Bounds from concavity in the Kondo lattice model on the chain at n = 1

Spin-½ electrons move on an infinite one-dimensional lattice. Each site i also has a localized spin ½, labelled i′. The bonds are j–(j+1). Each site has two bonds.

  H = −Σ_bonds t T_ij + Σ_sites J_K S_i·S_i′,

with T_ij = Σ_σ (c†_iσ c_jσ + h.c.) and S_i the spin at i. Here t = 1 and J_K = 0.5. There is n = 1 electron per site, and e is the ground-state energy per site. What do energy bounds at other values of J_K prove about w = ⟨∂H/∂J_K⟩ per site, in any ground state at J_K = 0.5?

Bounds on e and w are rounded outwards (lower ones down, upper ones up). Gaps come from the printed numbers.

Here w = ⟨S_i·S_i′⟩, averaged over equivalent terms. The ground state at J_K = 0.5 is a trial state at any other J_K, so e(J_K) ≤ e(0.5) + (J_K − 0.5)w. A lower bound at a larger J_K therefore limits w from below, and one at a smaller J_K from above.

Lower bounds come from Anderson's argument. In a symmetry-averaged state equivalent terms have equal means, so one cell of H has the same mean as any cluster operator h with the same total coefficient for each type of term. That mean is at least the lowest level of h over all particle numbers. The coefficients are optimized on the sites 0 1 2, and then on 0 1 2 3 4, there with T_ij and S_i·S_j allowed on further pairs, in 2 s a point. Upper bounds are from matrix-product states of bond dimension up to 56. The gap between the two is given relative to the energy that the upper bound gains over uncorrelated sites, filled at random so as to minimize just the on-site terms.

At J_K = 0.5, with sites numbered from 1 as listed, the coefficients on three sites round to
  h = −(T_12 + T_23)/2 + 0.5 S_2·S_2′.
With 0, 1, 2, … electrons the lowest levels are about 0.00, −0.92, −1.434, −1.434, −1.434, −0.92, 0.00. The proved minimum gives e ≥ −1.4342 ≥ −1.435.

At J_K = 1, the coefficients on three sites round to
  h = −(T_12 + T_23)/2 + S_2·S_2′.
The levels are about 0.00, −1.18, −1.510, −1.510, −1.510, −1.18, 0.00. The proved minimum gives e ≥ −1.5101 ≥ −1.511.

The table's other lower bounds, including all those on 5 sites, come from separate certificates that are not shown. Unless stated otherwise, what follows uses the better lower bound in each row.
J_K | lower bound, 3 sites | lower bound, 5 sites | upper bound | uncorrelated sites | gap
0 | −1.415 | −1.334 | – | – | –
0.125 | −1.416 | −1.335 | – | – | –
0.25 | −1.419 | −1.338 | −1.279 | −0.188 | 5.4%
0.375 | −1.425 | −1.344 | – | – | –
0.5 | −1.435 | −1.353 | −1.299 | −0.375 | 5.8%
0.75 | −1.464 | −1.382 | – | – | –
1 | −1.511 | −1.431 | −1.399 | −0.750 | 4.9%
1.5 | −1.664 | −1.604 | – | – | –
2 | −1.892 | −1.858 | – | – | –

The chords from J_K = 0.5 are:
  to 0: w ≤ (−1.299 + 1.334)/0.5 ≤ 0.070
  to 0.125: w ≤ (−1.299 + 1.335)/0.375 ≤ 0.096
  to 0.25: w ≤ (−1.299 + 1.338)/0.25 ≤ 0.156
  to 0.375: w ≤ (−1.299 + 1.344)/0.125 ≤ 0.360
  to 0.75: w ≥ (−1.382 + 1.299)/0.25 ≥ −0.332
  to 1: w ≥ (−1.431 + 1.299)/0.5 ≥ −0.264
  to 1.5: w ≥ (−1.604 + 1.299) ≥ −0.305
  to 2: w ≥ (−1.858 + 1.299)/1.5 ≥ −0.373
So −0.264 ≤ w ≤ 0.070, from J_K = 1 and 0. The trial state has −0.113 (uncertified). With three sites the range is −0.365 to 0.232. The short chord to 0.75 is not the best, and over so small a step the gap 0.054 amounts to 0.22 in w.

At J_K = 0.25 the best chords go to 1 and 0: w ≥ (−1.431 + 1.279)/0.75 ≥ −0.203 and w ≤ (−1.279 + 1.334)/0.25 ≤ 0.220, against −0.051 in the trial state.
At J_K = 1 the best chords go to 1.5 and 0.5: w ≥ (−1.604 + 1.399)/0.5 ≥ −0.410 and w ≤ (−1.399 + 1.353)/0.5 ≤ −0.092, against −0.297 in the trial state.
These two ranges overlap, so they do not prove that w changes at all. Concavity also fills in the table: e(0.625) is at least the average of −1.353 and −1.382, so at least −1.368, and at most −1.299 + 0.125 × (0.070) ≤ −1.290.